⁵⁴Co in the f7/2–p3/2 shell model with a Gaussian force

⁵⁴Co is modelled as seven protons and seven neutrons outside an inert ⁴⁰Ca core, in the finite basis of the orbits 0f7/2 and 1p3/2 at ε = 0 and 2.1 MeV. They interact only through the force v exp(−r₁₂²/(0.6 b)²), for oscillator orbitals of length b, with v = −72, −48, −12 and 30 MeV in triplet-even, singlet-even, triplet-odd and singlet-odd states. Bound the ground-state energy E, the lowest of 48,872 levels.

Bounds are rounded outwards (lower ones down, upper ones up). Gaps come from the printed numbers.

Diagonal elements of the interaction V, in MeV:
f7/2–f7/2, J = 0…7: −1.48, −0.89, −0.48, −0.54, −0.25, −0.61, −0.17, −1.36
f7/2–p3/2, J = 2…5: −0.43, −0.63, −0.09, −1.27 (T = 0) and −0.62, −0.08, −0.22, −0.07 (T = 1)
p3/2–p3/2, J = 0…3: −1.07, −0.84, −0.33, −1.24
Between J = 0 pairs in f7/2, p3/2, V ≈ [−1.48, −0.53; −0.53, −1.07].

Average over all determinants of protons (f7/2)⁷, neutrons (f7/2)⁷. Pair counts times means of the unrounded V, isospin 0 then 1, are 27.5625·(−0.9313) + 63.4375·(−0.2963) for f7/2–f7/2. With Σε = 0, this centroid gives E ≤ −44.46.

H is the sum over 91 pairs of V + (ε₁ + ε₂)/13, whose lowest eigenvalues, with their (J, T), are at least −1.762 (0, 1), −1.421 (5, 0), −1.360 (7, 0) and −1.269 (3, 0). So E ≥ 91·(−1.762) ≥ −160.35. By Yang's bound one pair state holds at most 14·12/(2·24) = 7/2 pairs, so filling the multiplets gives E ≥ (21/2)·(−1.762) + (77/2)·(−1.421) + 42·(−1.360) ≥ −130.33.

Minimizing ⟨H⟩ over two-body density matrices that obey necessary conditions gives a lower bound. Coupled to good angular momentum, the matrix has 30 entries. D, Q and G require ⟨O†O⟩ ≥ 0 for O = aa, a†a† and a†a, and T1 and T2 require ⟨O†O + OO†⟩ ≥ 0 for a†a†a† and a†a†a, in blocks labelled by the rank and isospin of O. Where a row's optimum clearly violates a block not yet imposed, one is named.
conditions | blocks, largest size | E ≥ | gap | violated eigenvalue | time
D | 12, 3 | −160.31 | 8295% | G(1, 0): −8.3 | 10 ms
DQ | 24, 3 | −93.97 | 3488% | G(1, 0): −4.0 | 20 ms
DG | 28, 4 | −49.42 | 259% | Q(3, 0): −0.10 | 40 ms
DQG | 40, 4 | −48.92 | 223% | T2(11/2, 1/2): −0.093 | 50 ms
+T1 | 58, 12 | −48.17 | 169% | T2(7/2, 1/2): −0.060 | 90 ms
+T2 | 79, 34 | −47.36 | 110% | – | 0.3 s
From above, Hartree–Fock (0.1 s) gives −45.31 and diagonalization (48,872 states, 5 s) gives −45.84. So −47.36 ≤ E ≤ −45.84 MeV, with the lower bound from the +T2 row, whose own certificate isn't printed. Gaps to that upper bound are shares of 1.38 MeV, the trial state's gain below the centroid.

In the trial state, the DQG certificate's squares make up its gap of 3.08 MeV (G 90%, Q 8%, D 2%). Of its 16 G blocks, these matter most. Listed, from unrounded values, are the lowest eigenvalue at the DQ optimum, the MeV lost if the block is dropped, its squares' value in the trial state, and the main transitions in its leading square.
block | eigenvalue | loss | value | transitions
(0, 1) | 1.50 | 7.9 | 1.04 | 73% f7/2→f7/2, 27% p3/2→p3/2
(1, 1) | −1.00 | 1.0 | 0.48 | 51% p3/2→p3/2, 49% f7/2→f7/2
(1, 0) | −4.00 | 0.90 | 0.02 | 90% f7/2→f7/2, 10% p3/2→p3/2
(2, 0) | −3.46 | 0.66 | 0.29 | 72% p3/2→f7/2, 13% p3/2→p3/2, 11% f7/2→p3/2
(3, 0) | −4.00 | 0.46 | 0.04 | 55% f7/2→f7/2, 34% p3/2→f7/2, 11% p3/2→p3/2
(3, 1) | −1.00 | 0.45 | 0.43 | 48% p3/2→p3/2, 33% f7/2→f7/2, 18% p3/2→f7/2
(5, 0) | −3.46 | 0.13 | 0.04 | 74% f7/2→f7/2, 25% p3/2→f7/2
(4, 0) | −3.46 | 0.12 | 0.06 | 97% p3/2→f7/2

The orbits' occupations (uncertified), and the number of pairs in the fullest J = 0 isotriplet, with I the total spin:
optimum | f7/2 | p3/2 | pairs | ⟨I²⟩
DQ | 10.00 | 4.00 | 45.45 | −876.0
DQG | 13.11 | 0.89 | 3.63 | 0.0
+T1 | 13.13 | 0.87 | 3.65 | 1.8
+T2 | 13.36 | 0.64 | 3.21 | 5.2
Hartree–Fock | 13.95 | 0.05 | 2.23 | 56.3
diagonalization | 13.84 | 0.16 | 3.20 | 0

With ⟨H⟩ ≤ −45.84 added, the last rung proves that the lowest state has, on average, 12.21 to 13.98 nucleons in f7/2 and 0.02 to 1.79 in p3/2.